Bounds on the magnetization of the extended Hubbard model on a chain with triangles, pentagons and five sites per cell at n = 1

Spin-½ electrons move on an infinite one-dimensional lattice with sites A, B, C, D and E in each cell. Each cell's bonds, with the far end's cell offset in brackets, are of four types:
  α: A–C, A–D, B–C, B–D
  β: C–D
  γ: D–E, C–E(1)
  δ: D–C(1)
Coordination numbers are 2 for A, B and E, and 5 for C and D.

  H = Σ_bonds [−t T_ij + V q_i q_j] + Σ_sites (U/2) q_i²,

with T_ij = Σ_σ (c†_iσ c_jσ + h.c.) and q_i = n_i − 1. Here t = 1, V = 1 and U = 16. There is n = 1 electron per site. Let m be twice the total Sᶻ per site, and e(m) the lowest energy per site at that m. How large can m be in a ground state, with and without a field term −b m?

Bounds are rounded outwards (lower ones down, upper ones up), and the lines' intercepts down; a tiny safety margin can shift even round values. Percentages come from the printed numbers, and the percentage of saturation is rounded up.

Lower bounds come from Anderson's argument. In a symmetry-averaged state equivalent terms have equal means, so one cell of H − μ Σ q_i − 2bSᶻ has the same mean as any cluster operator h with the same total coefficient for each type of term. That mean is at least the lowest level of h over all particle numbers, or the sum of these if several clusters share h. The equivalent sites are A ~ B and C ~ D. The coefficients are optimized on the sites A0 C0 D0 E0 (I) and A0 C0 D0 C1 (II), and then on D0 A1 B1 C1 D1 E1 C2 E2, there with T_ij and S_i·S_j allowed on further pairs (S_i the spin at i), in 9 s a point. Sites are named by position, so B1 is site B of cell 1. Upper bounds are from matrix-product states of bond dimension up to 56. The gap between the two is given relative to the energy 0.222 that the lowest trial state gains over uncorrelated sites, filled at random so as to minimize just the on-site terms. These have energy 0.

At m = 1/5, with sites numbered from 1 as listed, the coefficients on four sites, at μ = −0.17 and b = 0.07, round to
  h on I = −0.51 T_12 − 2.16 T_13 − 0.71 T_23 − 2 T_34 + 9.27 q_1² − 0.01 q_2² + 7.98 q_3² + 8 q_4² + 2.98 q_1 q_2 − 5.27 q_1 q_3 − 0.83 q_2 q_3 + 2 q_3 q_4 + 0.13 q_1 − 0.02 q_2 − 0.03 q_3 + 0.17 q_4 − 0.16 Sᶻ_1 − 0.07 Sᶻ_2 − 0.38 Sᶻ_3 − 0.14 Sᶻ_4.
  h on II = −0.15 T_12 − 1.18 T_13 − 0.29 T_23 − T_34 + 6.73 q_1² + 0.06 q_2² + 7.54 q_3² + 0.43 q_4² + 4.69 q_1 q_2 + 1.6 q_1 q_3 + 1.83 q_2 q_3 + q_3 q_4 + 0.21 q_1 − 0.02 q_2 + 0.11 q_3 + 0.3 q_4 − 0.12 Sᶻ_1 − 0.02 Sᶻ_2 + 0.03 Sᶻ_3 + 0.16 Sᶻ_4.
With 0, 1, 2, … electrons the lowest levels are about 23.87, 13.20, 4.57, −1.591, −1.590, −1.588, 4.72, 13.42, 24.37 on I; 23.28, 9.60, −0.36, −0.795, −0.797, −0.791, 0.20, 10.45, 24.48 on II. The proved minima give e ≥ [−1.5907 − 0.7972 + 0.07]/5 ≥ −0.464. A separate certificate, not shown, has less rounded coefficients, and its own minima over all particle numbers give −0.463.

At m = 13/15, the coefficients on four sites, at μ = −0.35 and b = 0.79, round to
  h on I = −1.21 T_12 − 1.32 T_13 − 0.77 T_23 − 2 T_34 + 8.69 q_1² + 0.02 q_2² + 6.63 q_3² + 8 q_4² − 3.97 q_1 q_2 + 0.62 q_1 q_3 − 3.43 q_2 q_3 + 2 q_3 q_4 + 0.56 q_1 + 0.02 q_2 + 0.49 q_3 + 0.35 q_4 − 1.81 Sᶻ_1 − 0.45 Sᶻ_2 − 1.38 Sᶻ_3 − 1.58 Sᶻ_4.
  h on II = −0.7 T_12 − 0.77 T_13 − 0.23 T_23 − T_34 + 7.31 q_1² + 0.12 q_2² + 8.41 q_3² + 0.82 q_4² + 0.28 q_1 q_2 + 7.07 q_1 q_3 + 4.43 q_2 q_3 + q_3 q_4 + 0.14 q_1 + 0.02 q_2 + 0.19 q_3 − 0.02 q_4 − 1.35 Sᶻ_1 − 0.19 Sᶻ_2 − 0.67 Sᶻ_3 − 0.47 Sᶻ_4.
The levels are about 17.14, 5.88, −0.37, −2.606, −2.610, −2.609, 0.74, 7.98, 19.98 on I; 29.11, 7.90, −0.22, −1.339, −1.340, −1.326, −0.22, 8.19, 29.77 on II. The proved minima give e ≥ [−2.6101 − 1.3401 + 0.79 × 13/3]/5 ≥ −0.106.

The table's other lower bounds, including all those on 8 sites, come from separate certificates that are not shown. Unless stated otherwise, what follows uses the better lower bound in each row. Full polarization is m = 1. Each certificate holds at every m, as a line of slope b below e(m).
m | lower bound, 4 sites | lower bound, 8 sites | upper bound | gap | the better bound's line
0 | −0.468 | −0.262 | −0.222 | 18% | −0.262
1/5 | −0.463 | −0.262 | −0.221 | 18% | −0.265 + 0.011m
2/5 | −0.425 | −0.246 | −0.200 | 21% | −0.326 + 0.2m
3/5 | −0.309 | −0.195 | −0.164 | 14% | −0.44 + 0.408m
4/5 | −0.158 | −0.103 | −0.090 | 5.9% | −0.513 + 0.512m
13/15 | −0.106 | −0.069 | −0.061 | 3.6% | −0.513 + 0.512m
The fully polarized state is a single product state, with e(1) = 0 exactly.

Without a field, no line may lie above a trial energy at the ground state's m. Here the state with m = 0 reaches −0.222, so m ≤ (−0.222 + 0.326)/0.2 ≤ 0.52. That is 52% of saturation at most. By convexity and spin reversal e(0) is the minimum, so full polarization costs at least 0.000 + 0.222 = 0.222 and at most 0.000 + 0.262 = 0.262 per site. To beat the state with m = 13/15, saturation needs b ≥ (0.000 + 0.061)/(2/15) ≥ 0.457.

In a field, m minimizes e − bm. A line a + sm and a trial value Φ of e − bm then require a + (s − b)m ≤ Φ.
  At b = 0.1 the state with m = 1/5 reaches −0.241, so m ≤ (−0.241 + 0.440)/(0.408 − 0.1) ≤ 0.65.
  At b = 0.2 the state with m = 3/5 reaches −0.284, so m ≥ (−0.284 + 0.262)/(0 − 0.2) ≥ 0.11 and m ≤ (−0.284 + 0.513)/(0.512 − 0.2) ≤ 0.74.
  At b = 0.3 the state with m = 3/5 reaches −0.344, so m ≥ (−0.344 + 0.265)/(0.011 − 0.3) ≥ 0.27 and m ≤ (−0.344 + 0.513)/(0.512 − 0.3) ≤ 0.80.
  At b = 0.4 the state with m = 4/5 reaches −0.410, so m ≥ (−0.410 + 0.326)/(0.2 − 0.4) ≥ 0.42 and m ≤ (−0.410 + 0.513)/(0.512 − 0.4) ≤ 0.92.

Convexity also brackets the field that holds a given m between chords (lower limits under 0.01 are left out):
  m = 1/5: b ≤ (−0.164 + 0.262)/0.4 ≤ 0.25
  m = 2/5: b ≤ (−0.090 + 0.246)/0.4 ≤ 0.39
  m = 3/5: b ≥ (−0.195 + 0.221)/0.4 ≥ 0.06 and b ≤ (0.000 + 0.195)/0.4 ≤ 0.49
  m = 4/5: b ≥ (−0.103 + 0.164)/0.2 ≥ 0.30 and b ≤ (0.000 + 0.103)/0.2 ≤ 0.52
  m = 13/15: b ≥ (−0.069 + 0.164)/(4/15) ≥ 0.35 and b ≤ (0.000 + 0.069)/(2/15) ≤ 0.52